Random isotopes in a harmonic stacked honeycomb lattice: the zero-point energy

Atoms of mass 1 on the infinite stacked honeycomb lattice (honeycomb layers directly above one another) have one displacement x each. A site has 3 in-plane bonds and 2 interlayer bonds. A bond costs ½K(x_i − x_j)², with K = 1 (in-plane) and 1 (interlayer). Independently, with probability 2/3, each atom has its mass multiplied by 4.
Bound the quantum ground-state energy per atom, e, with ħ = 1.

Bounds and ranges, including those in percent, are rounded outwards (lower ends down, upper ends up). Gaps and other percentages come from the printed bounds.

Let ξ = 1 or 1/4 be the factor on an atom's inverse mass, so that ξ_k = ⟨ξᵏ⟩ = 1/2, 3/8, 11/32, 43/128, 171/512. With D the force-constant matrix in mass-weighted coordinates, e = ½ tr √D per atom. This is 1.08349 to 1.08355 if every ξ = 1, and 0.54174 to 0.54178 if every ξ = 1/4. It is jointly concave in the ξ's and, as a trace norm, jointly convex in their square roots. By Jensen's inequality, the uniform crystal with ξ = 1/2 gives e ≤ 0.7662, and that with ξ = 4/9 = ⟨√ξ⟩² gives e ≥ 0.7223. The latter is also the energy of two pure domains, up to rounding.

At most μ₀ = 1 mode per atom can have ω > 0. The moments μ_k = tr Dᵏ per atom are sums over closed walks on the atoms. Staying has the weight 5/m, and stepping along a bond −K/m. Using one atom j times brings a factor ξ_j:
μ₁ = 5ξ₁ = 5/2
μ₂ = 25ξ₂ + 5ξ₁² = 85/8
μ₃ = 125ξ₃ + 75ξ₁ξ₂ = 1825/32
μ₄ = 625ξ₄ + 500ξ₁ξ₃ + 255ξ₂² + 40ξ₁²ξ₂ + 12ξ₁⁴ = 43041/128
μ₅ = 3125ξ₅ + 3125ξ₁ξ₄ + 3250ξ₂ξ₃ + 500ξ₁²ξ₃ + 500ξ₁ξ₂² + 300ξ₁³ξ₂ = 1064825/512

Now 2e sums ω over the modes, and μ_k sums ω²ᵏ. By Hölder's inequality, e ≤ ½√(μ₀μ₁) ≤ 0.7906 and e ≥ ½√(μ₁³/μ₂) ≥ 0.6063. Polynomials that are nonnegative for ω ≥ 0 and have no odd power beyond ω, summed over the modes, do better:
(ω − 1)²(ω − 2.5)²(ω² + 7ω + 14.75) = ω⁶ − 17ω⁴ + 138.1875ω² − 214.375ω + 92.1875 ≥ 0, so 428.75e ≤ 92.1875μ₀ + 138.1875μ₁ − 17μ₂ + μ₃, or e ≤ 0.7326.
ω(ω − 1.5)²(ω − 2.5)²(316ω³ + 2528ω² + 7201ω + 7680) = 316ω⁸ − 5597ω⁶ + 36387.25ω⁴ − 129135.9375ω² + 108000ω ≥ 0, so 216000e ≥ 129135.9375μ₁ − 36387.25μ₂ + 5597μ₃ − 316μ₄, or e ≥ 0.6906.

Such polynomials with n double roots need the moments up to μ_2n, and the best roots are Gauss nodes. The moments are exact, from an expansion in the fluctuations of ξ with the listed number of terms.
n | μ_2n/μ_(2n−1) | terms | e ≥ | e ≤ | gap/upper bound | seconds from n − 1 to n
2 | 5.90 | 355 | 0.694 | 0.732 | 5.2% | 0.002
3 | 6.39 | 2585 | 0.7139 | 0.7267 | 1.8% | 0.006
4 | 6.69 | 17595 | 0.7187 | 0.7250 | 0.87% | 0.03
5 | 6.91 | 116053 | 0.72131 | 0.72432 | 0.42% | 0.2
6 | 7.08 | 755985 | 0.72243 | 0.72410 | 0.23% | 2
In all, 0.72243 ≤ e ≤ 0.72410.

The random mixture lies 0.008% to 0.246% above two pure domains, so zero-point motion strictly favours demixing. At other probabilities, with n = 5 or the domains for the lower bound:
probability | μ₁ | μ₂ | e ≥ | e ≤ | excess over domains
0.1 | 4.625 | 26.934375 | 1.02931 (domains) | 1.03028 | at most 0.094%
0.25 | 4.0625 | 22.441 | 0.94805 (domains) | 0.94978 | at most 0.19%
0.5 | 3.125 | 15.234375 | 0.81261 (domains) | 0.81481 | at most 0.28%
0.75 | 2.1875 | 8.3789 | 0.67717 (domains) | 0.67895 | at most 0.27%
0.9 | 1.625 | 4.434375 | 0.59591 (domains) | 0.59700 | at most 0.19%